A sum of squares for a compass model in a field on an infinite zigzag ladder

Each site has a spin ½ with Pauli matrices X, Y, Z, and a string is a product of these. H is the sum of h over all shifts of the site numbers by multiples of 2. Enclose the ground-state energy per cell, e₀, for
  (a) h = −Z₁Z₂ − Y₁Y₃ − X₂X₃ − Y₂Y₄ − X₁ − X₂
  (b) h = X₁X₂ − 2Z₁Z₃ + Y₂Y₃ − 2Z₂Z₄ − Y₁ − 2Y₂

Bounds are rounded outwards (lower ones down, upper ones up). Unless stated otherwise, percentages come from the rounded numbers as printed.

(a) Giving each term its own lowest eigenvalue, e₀ ≥ −6. The aim is to write the energy as a constant plus squares A†A, whose means cannot be negative. H is unchanged by shifts. Average the ground state over them, and write ≃ between operators that then have equal means. In A†A, two strings with real coefficients leave a cross term only if they commute, and a relative factor i reverses that. Take
  A₁ = 7 − 2Y₂Y₄ − 2Z₃Z₄ − 2X₄X₅ − 2Y₄Y₆ − 4X₄
    A₁² = 81 − 28Y₂Y₄ − 28Z₃Z₄ − 28X₄X₅ − 28Y₄Y₆ − 56X₄ + 8Y₂Y₆ + 16X₅ ≃ 81 − 56Y₂Y₄ − 28Z₁Z₂ − 28X₂X₃ − 56X₂ + 8Y₂Y₆ + 16X₁
  A₂ = 9 − 3Y₁Y₃ − 2X₂X₃ − 2Z₃Z₄ − 2Y₃Y₅ − 6X₃
    A₂² = 138 − 54Y₁Y₃ − 36X₂X₃ − 36Z₃Z₄ − 36Y₃Y₅ − 108X₃ + 12Y₁Y₅ + 24X₂ ≃ 138 − 90Y₁Y₃ − 36X₂X₃ − 36Z₁Z₂ − 108X₁ + 12Y₁Y₅ + 24X₂
  A₃ = 6Y₂ − Y₄ − 2Y₆ + 5iZ₂ − 2iZ₁X₂ + 2iZ₂X₃
    A₃†A₃ = 74 − 12Y₂Y₄ − 24Y₂Y₆ − 60X₂ − 24Z₁Z₂ − 24X₂X₃ + 4Y₄Y₆ + 20X₃ ≃ 74 − 8Y₂Y₄ − 24Y₂Y₆ − 60X₂ − 24Z₁Z₂ − 24X₂X₃ + 20X₁
  A₄ = 3Y₁ − 4Y₅ − 4iZ₅
    A₄†A₄ = 41 − 24Y₁Y₅ − 32X₅ ≃ 41 − 24Y₁Y₅ − 32X₁
Let W = 3A₁² + 2A₂² + A₃†A₃ + A₄†A₄, and compare it with the energy term by term:
operator | coefficient in W | in 180h
Z₁Z₂ | 3·(−28) + 2·(−36) − 24 = −180 | −180
Y₁Y₃ | 2·(−90) = −180 | −180
X₂X₃ | 3·(−28) + 2·(−36) − 24 = −180 | −180
Y₂Y₄ | 3·(−56) − 8 = −176 | −180
X₁ | 3·16 + 2·(−108) + 20 − 32 = −180 | −180
X₂ | 3·(−56) + 2·24 − 60 = −180 | −180
Y₂Y₆ | 3·8 − 24 = 0 | 0
Y₁Y₅ | 2·12 − 24 = 0 | 0
1 | 3·81 + 2·138 + 74 + 41 = 634 | 0
So 180h ≃ W − 634 − 4Y₂Y₄. As ⟨W⟩ ≥ 0 and no string's mean exceeds 1 in size, e₀ ≥ (−634 − 4)/180 = −319/90 ≥ −3.5445.

For an upper bound, take the state (unnormalized, with Z = 1 on ↑), repeated every two sites:
  4|↑↑⟩ + 3|↑↓⟩ + 3|↓↑⟩ + 4|↓↓⟩ on sites 1 and 2, with ⟨X₁⟩ = ⟨X₂⟩ = 24/25, ⟨Y₁⟩ = ⟨Y₂⟩ = 0, ⟨Z₁Z₂⟩ = 7/25
A term's mean is the product of its parts' means in the blocks. This gives ⟨h⟩ = −7/25 − (24/25)·(24/25) − 24/25 − 24/25 = −3.1216.

Hence −3.5445 ≤ e₀ ≤ −3.1216, a gap of 14% of the trial energy's depth below the spectrum's mean (at 0). A ring of 12 sites gives −3.384 (uncertified). Of the unrounded lower bound's slack in that ring, in shares rounded to add up, the squares in turn hold 16%, 14%, 28%, 32%, and the leftover terms 10%.

(b) Term by term, e₀ ≥ −9. Average as before. Take
  A₁ = 10 − 7Z₁Z₃ + 2Y₂Y₃ + 2X₃X₄ − 2Z₃Z₅ − 3Y₃
    A₁² = 170 − 140Z₁Z₃ + 40Y₂Y₃ + 40X₃X₄ − 40Z₃Z₅ − 60Y₃ + 28Z₁Z₅ − 12Y₂ ≃ 170 − 180Z₁Z₃ + 40Y₂Y₃ + 40X₁X₂ − 60Y₁ + 28Z₁Z₅ − 12Y₂
  A₂ = 6 − 2Z₂Z₄ + X₃X₄ + Y₄Y₅ − 3Z₄Z₆ − 4Y₄
    A₂² = 67 − 24Z₂Z₄ + 12X₃X₄ + 12Y₄Y₅ − 36Z₄Z₆ − 48Y₄ + 12Z₂Z₆ − 8Y₅ ≃ 67 − 60Z₂Z₄ + 12X₁X₂ + 12Y₂Y₃ − 48Y₂ + 12Z₂Z₆ − 8Y₁
  A₃ = 10Z₂ − 4Z₄ − 3Z₆ + 5iX₂ + 2iX₁Y₂ − 2iX₂Y₃
    A₃†A₃ = 158 − 80Z₂Z₄ − 60Z₂Z₆ − 100Y₂ + 40X₁X₂ + 40Y₂Y₃ + 24Z₄Z₆ − 20Y₃ ≃ 158 − 56Z₂Z₄ − 60Z₂Z₆ − 100Y₂ + 40X₁X₂ + 40Y₂Y₃ − 20Y₁
Let W = 2A₁² + 5A₂² + A₃†A₃:
operator | in W | in 180h
X₁X₂ | 2·40 + 5·12 + 40 = 180 | 180
Z₁Z₃ | 2·(−180) = −360 | −360
Y₂Y₃ | 2·40 + 5·12 + 40 = 180 | 180
Z₂Z₄ | 5·(−60) − 56 = −356 | −360
Y₁ | 2·(−60) + 5·(−8) − 20 = −180 | −180
Y₂ | 2·(−12) + 5·(−48) − 100 = −364 | −360
Z₁Z₅ | 2·28 = 56 | 0
Z₂Z₆ | 5·12 − 60 = 0 | 0
1 | 2·170 + 5·67 + 158 = 833 | 0
So 180h ≃ W − 833 − 4Z₂Z₄ + 4Y₂ − 56Z₁Z₅. Thus e₀ ≥ (−833 − 4 − 4 − 56)/180 = −299/60 ≥ −4.9834.

For an upper bound, take the state, repeated every two sites:
  −2i|↑↑⟩ + 7|↑↓⟩ + i|↓↓⟩ on sites 1 and 2, with ⟨Y₁⟩ = 7/27, ⟨Z₁⟩ = 26/27, ⟨Y₂⟩ = 14/27, ⟨Z₂⟩ = −23/27, ⟨X₁X₂⟩ = −2/27
This gives ⟨h⟩ = −2/27 − 2·(26/27)·(26/27) + (14/27)·(7/27) − 2·(−23/27)·(−23/27) − 7/27 − 2·(14/27) = −3311/729 ≤ −4.5418.

Hence −4.9834 ≤ e₀ ≤ −4.5418, a gap of 9.7% of the trial energy's depth below the spectrum's mean (at 0). A ring of 12 sites gives −4.699. The squares hold 18%, 31%, 32%, and the leftover terms 19%.